Partition function of an Ising antiferromagnet on a 2×6 square grid

Spins σ = ±1 on sites a to l have H = −ΣJσσ′ over 16 bonds.
J = −1: ab, bh, cd, ci, dj, ek, fl, hi, ij, jk, kl
J = −2: ag, bc, de, ef, gh
Bound ln Z at kT = 2.

Bounds are rounded outwards (lower ones down, upper ones up), and the gaps between them come from the printed numbers.

As a trial state, keep only the tree ag, bc, bh, ci, de, dj, ef, ek, gh, ij, kl. Correlations multiply along it, with t₁ = tanh(1/2) = 0.4621 and t₂ = tanh(1) = 0.7616, so the other bonds' J⟨σσ⟩ are: ab via gh, t₁t₂²; cd via ij, t₁³; fl via ek, t₁²t₂; hi via bc, t₁²t₂; jk via de, t₁²t₂. Gibbs–Bogoliubov adds (t₁³ + 3t₁²t₂ + t₁t₂²)/T to 12 ln 2 + 5 ln cosh(1) + 6 ln cosh(1/2), so ln Z ≥ 11.634. Retuning the tree's correlations gives 12.023, with bh moving most, to −0.85.

If a random tree contains each bond with probability ρ, then H is the mean of tree models with couplings J/ρ, and convexity bounds ln Z from above. With the two trees
ag, bc, bh, ci, de, dj, ef, fl, gh, ij, kl
ab, ag, bc, cd, de, ef, ek, gh, hi, jk, kl
equally likely, ln Z ≤ 12 ln 2 + 10 ln cosh(1) + ln cosh(1/2) ≤ 12.776. Weighting all spanning trees by Π|J| makes ρ = |J| times the effective resistance: it runs from 370/721 on bh to 608/721 on ef. The unrounded values give 12.823.

Any n sites can hold Σρ ≤ n − 1, and within that limit the best ρ evens out |J|/ρ. Taking the densest part each time, and then contracting it, gives the bonds among a, b, c, g, h, i, with Σ|J| = 10 for five tree bonds; then de, ef, with Σ|J| = 4 for two tree bonds; then the rest, with Σ|J| = 7 for four tree bonds. So ln Z ≤ 12 ln 2 + 7 ln cosh(1) + 4 ln cosh(7/8) ≤ 12.723, whatever the signs.

Splitting Z by the relative signs of some spins merges them into one, which feels the sum of their fields. Each line bounds one branch's ln Z with its own best ρ, after any constant ΣJσσ′/T among the merged spins.
c = j: field −2b − 2d − 2i − k; 11 ln 2 + 5 ln cosh(11/10) + 5 ln cosh(1) ≤ 12.3533
c = −j: field −2b + k; 11 ln 2 + 6 ln cosh(1) + 2 ln cosh(3/4) + 2 ln cosh(1/2) ≤ 10.9841
c = j = e: field −2b − 4d − 2f − 2i − 2k; 10 ln 2 + ln cosh(2) + 5 ln cosh(11/10) + 3 ln cosh(1) ≤ 12.118
c = j = −e: field −2b + 2f − 2i; 10 ln 2 + 5 ln cosh(11/10) + ln cosh(1) + 2 ln cosh(1/2) ≤ 10.166
c = −j = e: field −2b − 2d − 2f; 10 ln 2 + 6 ln cosh(1) + 3 ln cosh(1/2) ≤ 9.895
c = −j = −e: field −2b + 2d + 2f + 2k; 10 ln 2 + 8 ln cosh(1) + ln cosh(1/2) ≤ 10.522
c = j = e = l: field −2b − 4d − 3f − 2i − 3k; 9 ln 2 + ln cosh(2) + 2 ln cosh(3/2) + 5 ln cosh(11/10) ≤ 11.834
c = j = e = −l: field −2b − 4d − f − 2i − k; 9 ln 2 + ln cosh(2) + 5 ln cosh(11/10) + 2 ln cosh(1/2) ≤ 10.364
c = j = −e = l: field −2b + f − 2i − k; 9 ln 2 + 5 ln cosh(11/10) + 2 ln cosh(1/2) ≤ 9.039
c = j = −e = −l: field −2b + 3f − 2i + k; 9 ln 2 + ln cosh(3/2) + 5 ln cosh(11/10) + ln cosh(1/2) ≤ 9.774
c = −j = e = l: field −2b − 2d − 3f − k; 9 ln 2 + ln cosh(3/2) + 5 ln cosh(1) + 2 ln cosh(1/2) ≤ 9.503
c = −j = e = −l: field −2b − 2d − f + k; 9 ln 2 + 5 ln cosh(1) + 3 ln cosh(1/2) ≤ 8.768
c = −j = −e = l: field −2b + 2d + f + k; 9 ln 2 + 5 ln cosh(1) + 3 ln cosh(1/2) ≤ 8.768
c = −j = −e = −l: field −2b + 2d + 3f + 3k; 9 ln 2 + 2 ln cosh(3/2) + 5 ln cosh(1) + ln cosh(1/2) ≤ 10.239
The table sums Z over these branches and those of further splits, giving each its own retuned tree for the lower bound. The spins are picked greedily for the upper bound, in an untimed search. Gaps are relative to ln Z − 12 ln 2, which by enumeration is 3.948.
spins merged | ln Z ≥ | ln Z ≤ | gap | time
cj | 12.125 | 12.580 | 12% | 0.09 s
cje | 12.172 | 12.492 | 8.1% | 0.1 s
cjel | 12.208 | 12.429 | 5.6% | 0.3 s
cjelh | 12.239 | 12.381 | 3.6% | 0.4 s
cjelha | 12.266 | 12.267 | 0.025% | 0.08 s

Of five rings of 4 bonds, none is frustrated. Enumeration gives the levels −21 (×2), −17 (×4), −15 (×26), −13 (×38), … and ln Z = 12.266. Bethe's choice ρ = 1 gives 11.808, which the bounds already show to be too low. At other temperatures, without branching, ln Z is bounded as follows.
T | tree ≥ | exact | reweighted ≤
8 | 8.52 | 8.56 | 8.63
4 | 9.15 | 9.30 | 9.53
1 | 21.75 | 21.77 | 21.94
1/2 | 42.69 | 42.69 | 42.70